Densest packings on the hyperkagome lattice that avoid given separations

The infinite hyperkagome lattice has sites (1,−1,−1), (2,0,−1), (−1,1,−1), (1,0,0), (0,1,0), (−1,2,0), (−1,−1,1), (0,0,1), (2,2,1), (0,−1,2), (2,1,2), (1,2,2), repeated with periods (4,0,0), (0,4,0) and (0,0,4), with metric R² = x² + y² + z². Each site has an occupation n = 0 or 1. Pairs fall into symmetry classes, and no two particles may form a pair of an excluded class.

class | R² | example | pairs per site
1 | 2 | (1,0,0) to (0,1,0) | 2
2 | 6 | (2,0,−1) to (0,1,0) | 2
2″ | 6 | (0,1,0) to (2,2,1) | 1
3 | 8 | (1,0,0) to (3,2,0) | 2
3′ | 8 | (1,0,0) to (−1,2,0), a site at its midpoint | 1

Bound the greatest density θ of this hard-core gas, over all configurations, when the excluded classes are {1, 2″}, {1, 2, 2″}, {1, 2, 2″, 3} or {1, 2, 2″, 3, 3′}.

An inequality that holds in every state of a small cluster can be averaged over all the cluster's symmetry images. That makes it a linear constraint on θ = ⟨n⟩ and on each class's P = ⟨nᵢnⱼ⟩ in any configuration, periodic or not. Below, a, b, c, … are the values on a cluster's sites, in order, and brackets give the classes of their pairs.

Excluding {1, 2″}.
On the pair a (1,0,0), b (0,1,0) [excluded], ⟨(1−a)(1−b)⟩ = 1 − 2θ ≥ 0. Hence θ ≤ 1/2.
On the equilateral triangle a (1,0,0), b (0,1,0), c (0,0,1) [all pairs excluded], only one particle fits, so 1 − 3θ ≥ 0. Hence θ ≤ 1/3.
With particles only where x + 2y ≡ 0, 3 mod 4 (12-site cell, space group P4₁2₁2), θ = 1/3 is attained.

Excluding {1, 2, 2″}.
On a (2,1,−2), b (1,−1,−1), c (2,0,−1), d (3,1,−1), e (3,−2,0), f (1,0,0), g (5,0,0), k (0,1,0), l (4,1,0), m (3,2,0), o (2,−2,1), p (3,−1,1), r (0,0,1), s (4,0,1), t (2,2,1), u (3,3,1), v (4,−1,2), w (2,1,2), β (1,2,2), γ (2,0,3), ζ (3,1,3), add these lines, whose means follow the arrows:
  −(a + b + d + g + l + m + o + r + u + v + β + γ) − 2(c + s + t) − 3(f + p + w) → −27θ
  af + gp + uw − (cm + ds + lt) → 0, in a further class 2′, with R² = 6
  cp + ft + sw − (be + kβ + vζ) → 0, in a further class 2‴, with R² = 6
  or + oγ + rγ − (ak + eg + uζ) → 0, in a further class 3, with R² = 8
Over 2,080 allowed states the least sum is −7, so 7 − 27θ ≥ 0. Hence θ ≤ 7/27.
With particles only where x + y − z ≡ 3 mod 4 (12-site cell, space group R32), θ = 1/4, which is 1/108 short.

Excluding {1, 2, 2″, 3}.
On a (0,−1,−2), b (2,1,−2), c (1,2,−2), d (1,−1,−1), e (2,0,−1), f (−1,1,−1), g (3,1,−1), k (−1,−2,0), l (1,0,0), m (0,1,0), o (2,−2,1), p (−1,−1,1), r (3,−1,1), s (0,0,1), t (2,2,1), u (0,−1,2), v (2,1,2), add:
  −(e + g + s + u) − 2(d + m + r + v) − 4l → −16θ
  dg + mu − 2es → 0, in a further class 3′, with R² = 8
  2(dr + mv) − 2(eo + st) → 0, in a further class 3″, with R² = 8
  2(ev + rs) − (ap + bf + ct + ko) → 0, in a further class 4, with R² = 10
Over 517 allowed states the least sum is −4, so 1 − 4θ ≥ 0. Hence θ ≤ 1/4.
With particles only at (2,0,−1), (1,3,−1), (0,0,1), (3,3,1), (2,6,1), (1,−2,2), (2,1,2), (0,3,2), (1,0,4), with periods (4,0,4), (0,4,4), (4,4,−4) (36-site cell, space group P3₁), θ = 1/4 is attained.

Excluding {1, 2, 2″, 3, 3′}.
On (1,0,0), (−1,3,1), (2,1,2) [ac excluded; ab, bc in a further class 5, with R² = 14], the integer N = a−b+c has ⟨N⟩ = θ and ⟨N²⟩ = 3θ − 4P₅, so N(N−1) ≥ 0 gives θ − 2P₅ ≥ 0. On a (2,0,−1), b (1,0,0), c (0,1,0), d (−1,2,0), e (0,0,1) [ab, ac, ae, bc, bd, be, cd, ce, de excluded; ad in 5], N = a+b+c+d+e has ⟨N⟩ = 5θ and ⟨N²⟩ = 5θ + 2P₅, so (N−1)(N−2) ≥ 0 gives 1 − 5θ + P₅ ≥ 0. Adding these two with weights 1 and 2 cancels P₅ and leaves 2 − 9θ ≥ 0. Hence θ ≤ 2/9.
With particles only at (3,2,−4), (0,3,−2), (3,1,−1), (0,0,1), (2,1,2), (1,0,4), (2,2,5), (1,3,7), with periods (4,0,0), (0,4,0), (0,0,12) (36-site cell, space group P4₃2₁2), θ = 2/9 is attained.

excluded classes | sites in the largest cluster that the bound uses | upper bound | packing's density | gap relative to that density
{1, 2″} | 3 | 1/3 | 1/3 | 0
{1, 2, 2″} | 21 | 7/27 | 1/4 | 3.7%
{1, 2, 2″, 3} | 17 | 1/4 | 1/4 | 0
{1, 2, 2″, 3, 3′} | 5 | 2/9 | 2/9 | 0